Density-matrix bounds for sulfur dichloride (SCl₂) as Cl1–S–Cl2 bends, (4e, 4o)

The model geometry is C2v, with these bond lengths in Å: each S–Cl 2.04. Angle: Cl1–S–Cl2 104°. From there the angle Cl1–S–Cl2 is set to θ = 75°, 90°, 105°, 120°, 135°, 150°, 165° and 180°. At each point H is the Coulomb Hamiltonian of 4 electrons in the 4 natural orbitals of a ¹A₁ CASSCF/def2-SVP solution, with 23 inner orbitals (10 a₁, 2 a₂, 4 b₁, 7 b₂) kept full. This finite model is defined by its integrals in double precision, and its lower bounds say nothing about the continuum.

Orbitals at 105° (C2v labels; main atomic weights):
1 (b₂): σ(S–Cl); Cl 3p 64%, S 3p 33%
2 (a₁): σ(S–Cl); Cl 3p 54%, S 3p 43%
3 (a₁): σ*(S–Cl); Cl 3p 43%, S 3p 41%
4 (b₂): σ*(S–Cl); S 3p 52%, Cl 3p 36%

E(θ) is H's lowest singlet eigenvalue, in millihartree (mEh) from −1316.071 hartree. The correlation energy will mean its depth below the restricted Hartree–Fock solution of H that is reached from Φ, the closed-shell determinant of these orbitals with most weight in that state. How do the lower bounds hold up along this path, and do MP2 or coupled cluster fall below them?

Energy bounds are rounded outwards (lower ones down, upper ones up), and MP2, CCSD and CCSD(T) energies towards E. The bounds' gaps, and the percentages that follow, come from the printed numbers, and are rounded up where marked ≤.

⟨H⟩ is linear in the one- and two-electron density matrices (the moments), so its minimum under conditions that every state obeys is a lower bound, here certified in interval arithmetic. The minimizing moments are called the optimum. With annihilators a, occupations n = a†a and their total N, ⟨B†B⟩ ≥ 0 for any linear combination B of monomials aa (D), a†a† (Q) or a†a (G). For aaa (T1) or a†aa (T2), the three-electron terms cancel in ⟨B†B + BB†⟩ ≥ 0. The moments are spin-invariant, and obey the sum rules ⟨X(N − 4)⟩ = ⟨XS_z⟩ = 0 for X = 1 or a†a.

Full CI gives the trial state Ψ (¹A₁), which is numerically exact, so the gaps below are the lower bounds' own slack.
θ | natural occupations | weight of Φ | correlation energy | E ≤
75° | 1.96 1.96 0.04 0.04 | 0.96 | 38.8 | 15.912
90° | 1.96 1.96 0.04 0.03 | 0.96 | 36.8 | −29.953
105° | 1.97 1.96 0.04 0.03 | 0.96 | 36.1 | −36.641
120° | 1.97 1.96 0.05 0.03 | 0.96 | 36.9 | −26.274
135° | 1.96 1.95 0.06 0.03 | 0.96 | 39.0 | −4.633
150° | 1.96 1.93 0.08 0.03 | 0.94 | 42.2 | 25.850
165° | 1.95 1.89 0.12 0.04 | 0.92 | 46.6 | 62.231
180° | 1.96 1.81 0.20 0.04 | 0.88 | 48.0 | 95.974

Lower bounds, with each gap as a share of the correlation energy:
θ | DQ | DQG | DQG+T1 | DQG+T1+T2
75° | −34.9 (131%) | 14.912 (2.6%) | 15.769 (0.37%) | 15.881 (0.080%)
90° | −72.9 (117%) | −30.790 (2.3%) | −30.052 (0.27%) | −29.972 (0.052%)
105° | −75.0 (106%) | −37.355 (2.0%) | −36.703 (0.17%) | −36.645 (0.011%)
120° | −61.6 (96%) | −26.919 (1.7%) | −26.307 (0.089%) | −26.275 (≤ 0.0028%)
135° | −36.9 (83%) | −5.263 (1.6%) | −4.657 (0.062%) | −4.634 (≤ 0.0026%)
150° | −1.3 (64%) | 25.198 (1.5%) | 25.826 (0.057%) | 25.849 (≤ 0.0024%)
165° | 46.35 (34%) | 61.439 (1.7%) | 62.206 (0.054%) | 62.230 (≤ 0.0022%)
180° | 71.2 (52%) | 95.011 (2.0%) | 95.951 (0.048%) | 95.972 (≤ 0.0042%)
mean seconds | 0.04 | 0.07 | 0.09 | 0.2

Next is the DQG optimum, uncertified. An eigenvalue is the least value of a condition's mean square over B with coefficients of norm 1 (– if above −10⁻⁵).
θ | DQG gap | largest difference from Ψ's occupations | T1 eigenvalue | T2 eigenvalue | gap closed by T1
75° | 1.000 | 0.0026 | −0.0021 | −0.0037 | 86%
90° | 0.837 | 0.0026 | −0.0020 | −0.0036 | 88%
105° | 0.714 | 0.0028 | −0.0019 | −0.0033 | 91%
120° | 0.645 | 0.0029 | −0.0015 | −0.0027 | 95%
135° | 0.630 | 0.0031 | −0.0014 | −0.0024 | 96%
150° | 0.652 | 0.0036 | −0.0020 | −0.0031 | 96%
165° | 0.792 | 0.0044 | −0.0033 | −0.0049 | 97%
180° | 0.963 | 0.0045 | −0.0039 | −0.0067 | 98%

At 75°, where the DQG gap is largest in mEh, Ψ has the leading weights |2200⟩ 0.960, |1111⟩ 0.018, |2020⟩ 0.0095 (digits are occupations of that point's natural orbitals, in order). The DQG optimum violates T1, for example on orbitals 2 [σ(S–Cl)] and 3, 4 [σ*(S–Cl)]. Take B₁ = a₄↓a₄↑a₂↑ and B₂ = a₃↓a₃↑a₂↑ (braces are anticommutators).
rounded mean of | Ψ | DQG
{B₁†, B₁} = n₂↑n₄↑n₄↓ + (1−n₂↑)(1−n₄↑)(1−n₄↓) = 1 − n₂↑ − n₄↑ − n₄↓ + n₂↑n₄↑ + n₂↑n₄↓ + n₄↑n₄↓ | 0.01674 | 0.02037
{B₂†, B₂} = n₂↑n₃↑n₃↓ + (1−n₂↑)(1−n₃↑)(1−n₃↓) | 0.00473 | 0.00361
{B₁†, B₂} = [n₂↑ + (1−n₂↑)]a†₄↑a†₄↓a₃↓a₃↑ = a†₄↑a†₄↓a₃↓a₃↑ | 0.00889 | 0.01059
In the last column the cross term's size exceeds the Cauchy–Schwarz limit √(0.02037×0.00361) = 0.00858. For B = B₁ − 2B₂, ⟨B†B + BB†⟩ = 0.02037 + 4×0.00361 − 4×0.01059 = −0.00755, against 0.00010 in Ψ. Alone, this 2×2 block gives E ≥ 14.982, closing 7.0% of the gap.

At 105°, Ψ has the leading weights |2200⟩ 0.964, |1111⟩ 0.016, |2020⟩ 0.0089. The DQG optimum violates T1, for example on orbitals 1 [σ(S–Cl)] and 3, 4 [σ*(S–Cl)]. Take B₁ = a₃↓a₃↑a₁↑ and B₂ = a₄↓a₄↑a₁↑.
rounded mean of | Ψ | DQG
{B₁†, B₁} = n₁↑n₃↑n₃↓ + (1−n₁↑)(1−n₃↑)(1−n₃↓) = 1 − n₁↑ − n₃↑ − n₃↓ + n₁↑n₃↑ + n₁↑n₃↓ + n₃↑n₃↓ | 0.0144 | 0.0178
{B₂†, B₂} = n₁↑n₄↑n₄↓ + (1−n₁↑)(1−n₄↑)(1−n₄↓) | 0.0050 | 0.0035
{B₁†, B₂} = [n₁↑ + (1−n₁↑)]a†₃↑a†₃↓a₄↓a₄↑ = a†₃↑a†₃↓a₄↓a₄↑ | 0.0081 | 0.0094
In the last column the cross term's size exceeds the Cauchy–Schwarz limit √(0.0178×0.0035) = 0.0079. For B = B₁ − 2B₂, ⟨B†B + BB†⟩ = 0.0178 + 4×0.0035 − 4×0.0094 = −0.0058, against 0.0020 in Ψ. Alone, this 2×2 block gives E ≥ −37.292, closing 8.8% of the gap.

At 180°, Ψ has the leading weights |2200⟩ 0.883, |2020⟩ 0.078, |1111⟩ 0.027. The DQG optimum violates T1, for example on orbitals 1 [σ(S–Cl)] and 2, 4 [σ*(S–Cl)]. Take B₁ = a₄↑a₂↑a₁↓ and B₂ = a₄↓a₂↑a₁↑.
rounded mean of | Ψ | DQG
{B₁†, B₁} = n₁↓n₂↑n₄↑ + (1−n₁↓)(1−n₂↑)(1−n₄↑) = 1 − n₁↓ − n₂↑ − n₄↑ + n₁↓n₂↑ + n₁↓n₄↑ + n₂↑n₄↑ | 0.0080 | 0.0049
{B₂†, B₂} = n₁↑n₂↑n₄↓ + (1−n₁↑)(1−n₂↑)(1−n₄↓) | 0.0016 | 0.0009
{B₁†, B₂} = [n₂↑ + (1−n₂↑)]a†₁↓a†₄↑a₄↓a₁↑ = a†₁↓a†₄↑a₄↓a₁↑ | 0.0036 | 0.0051
For B = B₁ − B₂, the last column gives ⟨B†B + BB†⟩ = 0.0049 + 0.0009 − 2×0.0051 = −0.0044, against 0.0024 in Ψ. Alone, this 2×2 block gives E ≥ 95.390, closing 39% of the gap.

MP2, CCSD (iterated from the CISD amplitudes) and CCSD(T) are floating-point values for the same H, on the restricted Hartree–Fock solution that Φ relaxes to. A value below a lower bound is marked with the first rung that shows it. Unmarked values lie above E.
θ | HOMO–LUMO gap (hartree) | MP2 | CCSD | CCSD(T)
75° | 0.70 | 29.2 | 16.017 | 15.958
90° | 0.75 | −17.1 | −29.878 | −29.923
105° | 0.74 | −23.9 | −36.584 | −36.619
120° | 0.68 | −12.9 | −26.224 | −26.254
135° | 0.61 | 10.2 | −4.588 | −4.615
150° | 0.52 | 43.1 | 25.882 | 25.859
165° | 0.42 | 83.6 | 62.213 < DQG+T1+T2 | 62.206 < DQG+T1+T2
180° | 0.35 | 120.0 | 95.965 < DQG+T1+T2 | 95.931 < DQG+T1
CCSD is below this H's exact energy at 165° and 180°, at 165° by at least 62.230 − 62.213 = 0.017 mEh (0.036% of the correlation energy). CCSD(T) is below this H's exact energy at 165° and 180°, at 180° by at least 95.972 − 95.931 = 0.041 mEh (0.085% of the correlation energy).

One point's lower bound and another's upper bound enclose E(180°) − E(105°), which the trial energies put at 132.615.
conditions | at least | at most | width over that
DQG | 95.011 − (−36.641) = 131.652 | 95.974 − (−37.355) = 133.329 | 1.3%
DQG+T1 | 95.951 − (−36.641) = 132.592 | 95.974 − (−36.703) = 132.677 | 0.064%
DQG+T1+T2 | 95.972 − (−36.641) = 132.613 | 95.974 − (−36.645) = 132.619 | 0.0045%
DQG proves that 105° is the lowest of these points in this orbital space, whereas DQ cannot rule out 90°, 120° or 135°.